H₄³⁺ as a butterfly: a two-sided bound from Temple's inequality, with the next level bounded by Sturmians

An electron moves around these fixed nuclei, with positions (x, y, z) in bohr:
  1: charge 1 at (0, 0.5, −0.23)
  2: charge 1 at (0, −0.5, −0.23)
  3: charge 1 at (0.75, 0, 0.22)
  4: charge 1 at (−0.75, 0, 0.22)
E is the ground-state energy. In atomic units, without the constant repulsion between the nuclei, H = −∇²/2 + V, where V is the sum over the nuclei of −(charge)/(distance from the nucleus). Write Δ for ∇².
A variational calculation with many Gaussians gives E ≈ −3.5154 (computed). It guides the search, but the proof does not rely on it. The task is to bound E from both sides, without a basis set. Proved bounds are rounded outwards at each step, and the window comes from the printed bounds.

Let E₁ be the next level among states that are even in x and y, as the lowest one is. On these states (H − E)(H − E₁) ≥ 0, as no level lies between. For a trial state with mean ⟨H⟩ < E₁ and variance σ² = ⟨H²⟩ − ⟨H⟩², that gives
  ⟨H⟩ − σ²/(E₁ − ⟨H⟩) ≤ E ≤ ⟨H⟩ (Temple's inequality).
E₁ may be replaced by a proved lower bound that is still above ⟨H⟩, but not by a variational estimate, which is too high. So first bound E₁ from below.

Let T = (k² − ∇²)/2. By the Birman–Schwinger principle, H has as many levels below −k²/2 as −kT⁻¹V has eigenvalues above k. For one nucleus of charge Z, that operator's eigenvalues are Z/n, and its eigenfunctions are the Sturmians of shell n, which are hydrogen-like orbitals that all have the exponent k. Keep the shells n ≤ N on each nucleus, and raise its other eigenvalues to Z/(N + 1). In the inner product ⟨f|T|g⟩, that gives
  −kT⁻¹V ≤ C + F,
where the number C is the sum of Z/(N + 1) over the nuclei, and F is the sum of Z(1/n − 1/(N + 1)) times the projection on each shell that is kept. F has finite rank, so its eigenvalues are those of a small matrix of the Sturmians' overlaps. These are polynomials times exponentials, such as (1 + kR) exp(−kR) for two 1s Sturmians a distance R apart. If C plus F's second largest eigenvalue on these states is at most k, then E₁ ≥ −k²/2. Each step tries one more shell on each group of nuclei, up to N = 3, and keeps the best if it gains enough. Here are the smallest such k, rounded up, as shells are added, where N is listed for the groups of nuclei {1, 2} and {3, 4}:
  N | size of the matrix | C | k | F's two largest eigenvalues | −k²/2, rounded down
  1, 1 | 2 | 2.000 | 2.29 | 0.952, 0.286 | −2.63
  2, 1 | 5 | 1.667 | 2.08 | 1.325, 0.405 | −2.17
  1, 2 | 5 | 1.667 | 2.07 | 1.298, 0.395 | −2.15 (kept)
  2, 2 | 8 | 1.333 | 1.89 | 1.695, 0.548 | −1.79 (kept)
  1, 3 | 11 | 1.500 | 2 | 1.487, 0.496 | −2.00
One more step, not shown, raises the bound by less than 5% of its distance from the computed E, so it is not kept. At k = 1.89, the condition was verified in interval arithmetic, which proves E₁ ≥ −1.79.

Terms that are alike share a coefficient, and are written as sums:
  Σ is over all the nuclei
  Σ_A is over nuclei 1 and 2
  Σ_B is over nuclei 3 and 4
  Σ_K is over the pair (1, 2), 1.0 apart
  Σ_L is over the pairs (1, 3), (1, 4), (2, 3) and (2, 4), 1.0 apart
  Σ_T is over the triples (1, 2, 3) and (1, 2, 4)
Inside a sum, a, b and d are the electron's distances from the first, second and third nucleus. So |∇a| = 1 and Δa = 2/a, and c = ∇a·∇b is the cosine of the angle between the directions to the two nuclei. Also r² = x² + y² + z².

Now take ψ = P, with P a combination of Slater-like functions, so that Hψ = VP − ΔP/2. The variance is the mean square of Hψ/ψ − ⟨H⟩, the deviation of the local energy. The tables of regions show where that is large, but do not steer the search. Each round scans a fixed list of functions, with exponents and constants sized from the variational calculation, skipping any that are nearly combinations of those in use. Of the candidates that do not raise ⟨H⟩ too far, it keeps the one that gives the least σ². The others shown are sampled afterwards, favouring a low σ² or ⟨H⟩ but leaving out near-ties with the one kept. These rounds are only computed, and the last state is then treated rigorously.

Using the computed E, draw an exponent at random near 0.9√(−2E), and round it. Start with equal orbitals on all the nuclei, P = Σ(exp(−2.4a)).
Then ⟨H⟩ ≈ −3.39 and σ² ≈ 3.3. Temple's correction is about 3.3/1.6 ≈ 2.1.

Round 1. The variance comes from these regions:
  region | probability | share of σ² | mean deviation there
  within 0.3 of nucleus 1 or 2 | 8% | 38% | 2.0
  within 0.3 of nucleus 3 or 4 | 7% | 48% | 2.9
  in between | 75% | 14% | −0.5
  over 1 from every nucleus | 10% | under 0.5% | −0.24
Some of the candidates have these Laplacians:
  f = z exp(−4√(2 + r²)), Δf = (16r²z/(2 + r²) + 4r²z/((2 + r²)√(2 + r²)) − 20z/√(2 + r²)) exp(−4√(2 + r²)).
  f = Σ_L(exp(−3a − 3b)), Δf = Σ_L((−6/a − 6/b + 18 + 18c) exp(−3a − 3b)).
  f = y² exp(−2.4√(0.5 + r²))/(0.5 + r²), Δf = (2/(0.5 + r²) − 16.8y²/((0.5 + r²)√(0.5 + r²)) − 14y²/(0.5 + r²)² + 5.76r²y²/(0.5 + r²)² + 12r²y²/((0.5 + r²)²√(0.5 + r²)) + 8r²y²/(0.5 + r²)³) exp(−2.4√(0.5 + r²)).
  f = z² exp(−2.4√(0.5 + r²))/(0.5 + r²), Δf = (2/(0.5 + r²) − 16.8z²/((0.5 + r²)√(0.5 + r²)) − 14z²/(0.5 + r²)² + 5.76r²z²/(0.5 + r²)² + 12r²z²/((0.5 + r²)²√(0.5 + r²)) + 8r²z²/(0.5 + r²)³) exp(−2.4√(0.5 + r²)).
  f = exp(−2.4√(0.5 + r²)), Δf = (5.76r²/(0.5 + r²) + 2.4r²/((0.5 + r²)√(0.5 + r²)) − 7.2/√(0.5 + r²)) exp(−2.4√(0.5 + r²)).
  f = exp(−4√(2 + r²)), Δf = (16r²/(2 + r²) + 4r²/((2 + r²)√(2 + r²)) − 12/√(2 + r²)) exp(−4√(2 + r²)).
With the coefficients that minimize σ² for each of the 90 candidates, the results include:
  function | its coefficient | ⟨H⟩ | σ²
  z exp(−4√(2 + r²)) | no gain (meaning under about 1%)
  Σ_L(exp(−3a − 3b)) | −3.0 | −3.342 | 2.38
  Σ_T(exp(−0.8a − 0.8b − 0.8d)) | 9.8 | −3.507 | 0.0533
  y² exp(−2.4√(0.5 + r²))/(0.5 + r²) | 4.6 | −3.346 | 2.94
  z² exp(−2.4√(0.5 + r²))/(0.5 + r²) | 4.7 | −3.389 | 2.81
  exp(−2.4√(0.5 + r²)) | 9.1 | −3.509 | 0.0956
  exp(−4√(2 + r²)) | 470 | −3.498 | 0.109
Keep Σ_T(exp(−0.8a − 0.8b − 0.8d)). Rounded, P = Σ(exp(−2.4a)) + 10 Σ_T(exp(−0.8a − 0.8b − 0.8d)).
Then ⟨H⟩ ≈ −3.507 and σ² ≈ 0.053. Temple's correction is about 0.053/1.7 ≈ 0.031.

Round 2. The variance comes from these regions:
  region | probability | share of σ² | mean deviation there
  within 0.3 of nucleus 1 or 2 | 8% | 23% | 0.23
  within 0.3 of nucleus 3 or 4 | 4% | 3% | −0.07
  in between | 79% | 72% | −0.01
  over 1 from every nucleus | 9% | 2% | −0.05
Some of the candidates have these Laplacians:
  f = Σ_L(ab exp(−2a − 2b)), Δf = Σ_L((2a/b + 2b/a − 8a − 8b + 2c + 8ab − 4ac − 4bc + 8abc) exp(−2a − 2b)).
  f = Σ_K(exp(−2.4a − 1.2b) + exp(−1.2a − 2.4b)), Δf = Σ_K((−4.8/a − 2.4/b + 1.44(5 + 4c)) exp(−2.4a − 1.2b) + (−2.4/a − 4.8/b + 1.44(5 + 4c)) exp(−1.2a − 2.4b)).
With the coefficients that minimize σ² for each of the 89 candidates, the results include:
  function | its coefficient | ⟨H⟩ | σ²
  y² exp(−2.4√(0.5 + r²))/(0.5 + r²) | 3.6 | −3.5083 | 0.0416
  Σ_L(ab exp(−2a − 2b)) | 2.6 | −3.5132 | 0.0129
  Σ_K(exp(−2.4a − 1.2b) + exp(−1.2a − 2.4b)) | −1.2 | −3.5119 | 0.0262
  Σ_T((a + b + d) exp(−0.8a − 0.8b − 0.8d)) | 0.67 | −3.5101 | 0.0207
Keep Σ_L(ab exp(−2a − 2b)). Rounded, P = Σ(exp(−2.4a)) + 4 Σ_T(exp(−0.8a − 0.8b − 0.8d)) + 2.6 Σ_L(ab exp(−2a − 2b)).
Then ⟨H⟩ ≈ −3.5132 and σ² ≈ 0.013. Temple's correction is about 0.013/1.7 ≈ 0.0076.

Round 3. The variance comes from these regions:
  region | probability | share of σ² | mean deviation there
  within 0.3 of nucleus 1 or 2 | 7% | 4% | 0.02
  within 0.3 of nucleus 3 or 4 | 4% | 21% | within ±0.005
  in between | 79% | 70% | within ±0.005
  over 1 from every nucleus | 10% | 5% | −0.05
Some of the candidates have these Laplacians:
  f = z exp(−4√(0.5 + r²)), Δf = (16r²z/(0.5 + r²) + 4r²z/((0.5 + r²)√(0.5 + r²)) − 20z/√(0.5 + r²)) exp(−4√(0.5 + r²)).
  f = z exp(−2.4√(2 + r²))/(2 + r²), Δf = (−12z/((2 + r²)√(2 + r²)) − 10z/(2 + r²)² + 5.76r²z/(2 + r²)² + 12r²z/((2 + r²)²√(2 + r²)) + 8r²z/(2 + r²)³) exp(−2.4√(2 + r²)).
  f = Σ_L(b exp(−2.4a)), Δf = Σ_L((2/b − 4.8b/a + 5.76b − 4.8c) exp(−2.4a)).
  f = Σ_K(ab exp(−2a − 2b)), Δf = Σ_K((2a/b + 2b/a − 8a − 8b + 2c + 8ab − 4ac − 4bc + 8abc) exp(−2a − 2b)).
With the coefficients that minimize σ² for each of the 88 candidates, the results include:
  function | its coefficient | ⟨H⟩ | σ²
  z exp(−4√(0.5 + r²)) | 5.3 | −3.5145 | 0.00702
  z exp(−2.4√(2 + r²))/(2 + r²) | 11 | −3.5142 | 0.00926
  Σ_L(b exp(−2.4a)) | no gain
  Σ_K(ab exp(−2a − 2b)) | no gain
Keep z exp(−4√(0.5 + r²)). Rounded, P = Σ(exp(−2.4a)) + 4.5 Σ_T(exp(−0.8a − 0.8b − 0.8d)) + 2.5 Σ_L(ab exp(−2a − 2b)) + 5z exp(−4√(0.5 + r²)).
Then ⟨H⟩ ≈ −3.5145 and σ² ≈ 0.0070. Temple's correction is about 0.0070/1.7 ≈ 0.0041.

Round 4. The variance comes from these regions:
  region | probability | share of σ² | mean deviation there
  within 0.3 of nucleus 1 or 2 | 7% | 6% | within ±0.005
  within 0.3 of nucleus 3 or 4 | 4% | 26% | −0.04
  in between | 79% | 60% | 0.01
  over 1 from every nucleus | 10% | 8% | −0.05
Some of the candidates have these Laplacians:
  f = Σ_L((b − a) exp(−2.4b)), Δf = Σ_L((−2/a + 2/b − 9.6 + 4.8a/b − 5.76a + 5.76b + 4.8c) exp(−2.4b)).
  f = y² exp(−4√(0.5 + r²)), Δf = (2 + 16r²y²/(0.5 + r²) + 4r²y²/((0.5 + r²)√(0.5 + r²)) − 28y²/√(0.5 + r²)) exp(−4√(0.5 + r²)).
  f = Σ_L(ab exp(−3a − 3b)), Δf = Σ_L((2a/b + 2b/a − 6a(2 + c) − 6b(2 + c) + 2c + 18ab(1 + c)) exp(−3a − 3b)).
  f = Σ_L(exp(−1.2a − 1.2b)), Δf = Σ_L((−2.4/a − 2.4/b + 2.88(1 + c)) exp(−1.2a − 1.2b)).
  f = Σ_A(a² exp(−2.4a)), Δf = Σ_A((6 − 14.4a + 5.76a²) exp(−2.4a)).
  f = exp(−4√(0.5 + r²)), Δf = (16r²/(0.5 + r²) + 4r²/((0.5 + r²)√(0.5 + r²)) − 12/√(0.5 + r²)) exp(−4√(0.5 + r²)).
With the coefficients that minimize σ² for each of the 87 candidates, the results include:
  function | its coefficient | ⟨H⟩ | σ²
  Σ_L((b − a) exp(−2.4b)) | 0.012 | −3.5146 | 0.00685
  y² exp(−4√(0.5 + r²)) | 4.7 | −3.5148 | 0.00552
  Σ_L(ab exp(−3a − 3b)) | −0.76 | −3.5146 | 0.00687
  Σ_L(exp(−1.2a − 1.2b)) | 0.54 | −3.5144 | 0.00544
  Σ_A(a² exp(−2.4a)) | 0.055 | −3.5146 | 0.00682
  exp(−4√(0.5 + r²)) | −3.5 | −3.5148 | 0.00461
Keep exp(−4√(0.5 + r²)). Rounded, P = Σ(exp(−2.4a)) + 5.8 Σ_T(exp(−0.8a − 0.8b − 0.8d)) + 2.4 Σ_L(ab exp(−2a − 2b)) + 7z exp(−4√(0.5 + r²)) − 3.5 exp(−4√(0.5 + r²)).
Then ⟨H⟩ ≈ −3.5148 and σ² ≈ 0.0047. Temple's correction is about 0.0047/1.7 ≈ 0.0028.

Round 5. The variance comes from these regions:
  region | probability | share of σ² | mean deviation there
  within 0.3 of nucleus 1 or 2 | 7% | 19% | 0.02
  within 0.3 of nucleus 3 or 4 | 4% | 28% | −0.07
  in between | 79% | 46% | within ±0.005
  over 1 from every nucleus | 10% | 7% | −0.01
Some of the candidates have these Laplacians:
  f = y² exp(−2.4√(2 + r²))/(2 + r²), Δf = (2/(2 + r²) − 16.8y²/((2 + r²)√(2 + r²)) − 14y²/(2 + r²)² + 5.76r²y²/(2 + r²)² + 12r²y²/((2 + r²)²√(2 + r²)) + 8r²y²/(2 + r²)³) exp(−2.4√(2 + r²)).
  f = x² exp(−4√(2 + r²)), Δf = (2 + 16r²x²/(2 + r²) + 4r²x²/((2 + r²)√(2 + r²)) − 28x²/√(2 + r²)) exp(−4√(2 + r²)).
  f = Σ_B(a exp(−4a)), Δf = Σ_B((2/a − 16 + 16a) exp(−4a)).
With the coefficients that minimize σ² for each of the 86 candidates, the results include:
  function | its coefficient | ⟨H⟩ | σ²
  y² exp(−2.4√(2 + r²))/(2 + r²) | 5.0 | −3.51495 | 0.00405
  x² exp(−4√(2 + r²)) | −50 | −3.51516 | 0.00326
  Σ_K(ab exp(−2a − 2b)) | 2.1 | −3.51490 | 0.00291
  Σ_B(a exp(−4a)) | −0.16 | −3.51493 | 0.00395
Keep Σ_K(ab exp(−2a − 2b)). Rounded, P = Σ(exp(−2.4a)) + 6.6 Σ_T(exp(−0.8a − 0.8b − 0.8d)) + 1.7 Σ_L(ab exp(−2a − 2b)) + 9z exp(−4√(0.5 + r²)) − 5 exp(−4√(0.5 + r²)) + 2 Σ_K(ab exp(−2a − 2b)).
Then ⟨H⟩ ≈ −3.5149 and σ² ≈ 0.0030. Temple's correction is about 0.0030/1.7 ≈ 0.0018.
One more round still finds a gain, but only five rounds were planned, so stop here.

For the last state kept, integration with interval arithmetic on boxes, with separate bounds at the nuclei and far away, gives −3.51501 ≤ ⟨H⟩ ≤ −3.51472 and σ² ≤ 0.00298. Temple's correction is at most 0.00298/1.72 ≤ 0.00174, which proves −3.51675 ≤ E ≤ −3.51472, a window of 0.0020.